A lower bound worked in full for the hydrazine radical cation (H₂NNH₂⁺), (3e, 3o)

The model geometry is planar D2h, with these bond lengths in Å: N1–N2 1.30; N1–H1, N1–H2, N2–H3, N2–H4 1.02. Angle: H1–N1–N2 120°. H is the Coulomb Hamiltonian of 3 electrons in the 3 natural orbitals of a ²B₂g CASSCF/cc-pVDZ solution, with 7 inner orbitals (2 ag, 1 b₃g, 2 b₁u, 1 b₂u, 1 b₃u) kept full.

Orbitals (D2h labels; main atomic weights):
1 (ag): σ(N1–N2); N 2p 80%, N 2s 17%
2 (b₂g): π*(N1–N2); N 2p 98%
3 (b₁u): σ*(N1–N2); N 2p 65%, N 2s 31%

With E_pq = Σ_σ a†_pσ a_qσ, and leaving out the constant energy of the nuclei and inner orbitals, H = Σ h_pq E_pq + ½ Σ (pq|rs)(E_pq E_rs − δ_qr E_ps). The integrals below, rounded to whole millihartrees (mEh), define this finite model, whose lower bounds say nothing about the continuum. Those not related to them by permutation symmetry are zero.
h₁₁ = −2548, h₂₂ = −1705, h₃₃ = −1385
(11|11) = 790, (22|22) = 518, (33|33) = 863, (11|22) = 536, (11|33) = 797, (22|33) = 577
(12|12) = 16, (13|13) = 208, (23|23) = 33

Enclose its lowest doublet energy E by a trial state and a certificate short enough to check.

Energy bounds are rounded outwards (lower ones down, upper ones up), and floors on eigenvalues and the certificate's constant are rounded down. Gaps come from the printed energies.

The determinant Φ with occupations |210⟩ has E₀ = 2h₁₁ + h₂₂ + (11|11) + 2(11|22) − (12|12) = −4955. These orthogonal functions have its spin:
E₃₁²Φ/2, with coupling to Φ (13|13) = 208, lies −2h₁₁ + 2h₃₃ − (11|11) + (33|33) − 2(11|22) + 2(22|33) + (12|12) − (23|23) = 2464 above it
On Φ and these, H − E₀ has the lower triangle [0; 208, 2464]. The coefficients 1, −0.08 give E ≤ −4955 − 17.5104/1.0064 ≤ −4972.39. Full CI, which is numerically exact, gives E ≤ −4972.435, so the correlation energy E₀ − E is 17.435 mEh.

On 3 electrons, H is a sum over pairs of K = (h + h′)/2 + v, where h and h′ act on the pair's two electrons and v is their repulsion. A doublet has on average 1.5 singlet and 1.5 triplet pairs. Each costs at least K's lowest eigenvalue for its spin (the D condition). The normalized pair 11 has 2×(−2548)/2 + 790 = −1758.0, and 12 has (−2548 − 1705)/2 + 536 ± 16. Here are K's blocks, as rounded lower triangles, each with a floor on its eigenvalues that was proved by exact elimination.
Singlet 11, 22, 33: [−1758.0; 16.0, −1187.0; 208.0, 33.0, −522.0] ≥ −1792.3
Singlet 12: −1574.5
Singlet 13: −961.5
Singlet 23: −935.0
Triplet 12: −1606.5
Triplet 13: −1377.5
Triplet 23: −1001.0
So E ≥ −1.5×1792.3 − 1.5×1606.5 = −5098.2, a gap of 721% of the correlation energy.

Holes give the Q condition. The full shell has the Fock elements F₁₁ = −2548 + 790 + 2×536 − 16 + 2×797 − 208 = 684, F₂₂ = −1705 + 518 + 2×536 − 16 + 2×577 − 33 = 990 and F₃₃ = −1385 + 863 + 2×797 − 208 + 2×577 − 33 = 1985, and the energy tr(h + F) = −1979. Its 3 holes have −F for h and the same repulsion, and form 1.5 singlet and 1.5 triplet pairs.
Singlet 11, 22, 33: [106.0; 16.0, −472.0; 208.0, 33.0, −1122.0] ≥ −1157.6
Singlet 12: −285.0
Singlet 13: −329.5
Singlet 23: −877.5
Triplet 12: −317.0
Triplet 13: −745.5
Triplet 23: −943.5
So E ≥ −1979 − 1.5×1157.6 − 1.5×943.5 ≥ −5130.7, a gap of 908%.

Subtracting squares first does better. Let γ_pq = ⟨E_pq⟩ and Γ_pq,rs = Σ_στ ⟨a†_pσ a†_qτ a_sτ a_rσ⟩ = Γ_qp,sr = Γ_rs,pq in a real state, so that ⟨H⟩ = Σ h_pq γ_pq + ½ Σ (pr|qs) Γ_pq,rs. ‖B‖² is ⟨B†B⟩ summed over any spin components, P†_pq = a†_p↑a†_q↓ + a†_q↑a†_p↓ (one term if p = q), and σ_pq = a†_p σ a_q with Pauli's matrices.
s₁ = ‖σ₁₁‖² = 3γ₁₁ − 3Γ₁₁,₁₁
s₂ = ‖P†₁₁ + 0.08P†₃₃ + 0.01P†₂₂‖² = 1.0065 − γ₁₁ − 0.0001γ₂₂ − 0.0064γ₃₃ + 0.5Γ₁₁,₁₁ + 0.00005Γ₂₂,₂₂ + 0.0032Γ₃₃,₃₃ + 0.01Γ₁₁,₂₂ + 0.08Γ₁₁,₃₃ + 0.0008Γ₂₂,₃₃
s₃ = ‖σ₃₃‖² = 3γ₃₃ − 3Γ₃₃,₃₃
s₄ = ‖P†₂₂ − 0.01P†₁₁‖² = 1.0001 − 0.0001γ₁₁ − γ₂₂ + 0.00005Γ₁₁,₁₁ + 0.5Γ₂₂,₂₂ − 0.01Γ₁₁,₂₂

In ⟨H⟩ − 190s₁ − 1323.9s₂ − 155.1s₃ − 0.3s₄, these coefficients change:
constant: −1.0065×1323.9 − 1.0001×0.3 ≥ −1332.81
γ₁₁: −2548 − 3×190 + 1323.9 + 0.0001×0.3 ≈ −1794.1
γ₂₂: −1705 + 0.0001×1323.9 + 0.3 ≈ −1704.57
γ₃₃: −1385 + 0.0064×1323.9 − 3×155.1 ≈ −1841.83
Γ₁₁,₁₁: 395 + 3×190 − 0.5×1323.9 − 0.00005×0.3 ≈ 303.05
Γ₂₂,₂₂: 259 − 0.00005×1323.9 − 0.5×0.3 ≈ 258.78
Γ₃₃,₃₃: 431.5 − 0.0032×1323.9 + 3×155.1 ≈ 892.56
Γ₁₁,₂₂: 16 − 0.01×1323.9 + 0.01×0.3 ≈ 2.76
Γ₁₁,₃₃: 208 − 0.08×1323.9 ≈ 102.09
Γ₂₂,₃₃: 33 − 0.0008×1323.9 ≈ 31.94
Sharing each, unrounded, among its equal moments gives new integrals, and a new K.
Singlet 11, 22, 33: [−1188.00; 2.76, −1187.00; 102.09, 31.94, −56.70] ≥ −1197.14
Singlet 12: at least −1197.34
Singlet 13: at least −812.97
Singlet 23: at least −1163.20
Triplet 12: at least −1229.34
Triplet 13: at least −1228.97
Triplet 23: at least −1229.20
So E ≥ −1332.81 − 1.5×1197.34 − 1.5×1229.34 = −4972.83, a gap of 2.3%, and with the short trial state −4972.83 ≤ E ≤ −4972.39.

What each square buys, with the weights optimized afresh each time:
square | E ≥ with those up to it | E ≥ with all but it
s₁ | −4993.7 | −5084.9
s₂ | −4979.3 | −4982.7
s₃ | −4972.7 | −4979.3
s₄ | −4972.7 | −4972.7

A semidefinite program over all squares of aa, a†a† and a†a (DQG) certifies −4972.524 (a gap of 0.51%, in 0.01 s). Adding T1 and T2′, the sums of two squares of cubic operators whose three-electron terms cancel, gives −4972.436 (exact but for rounding).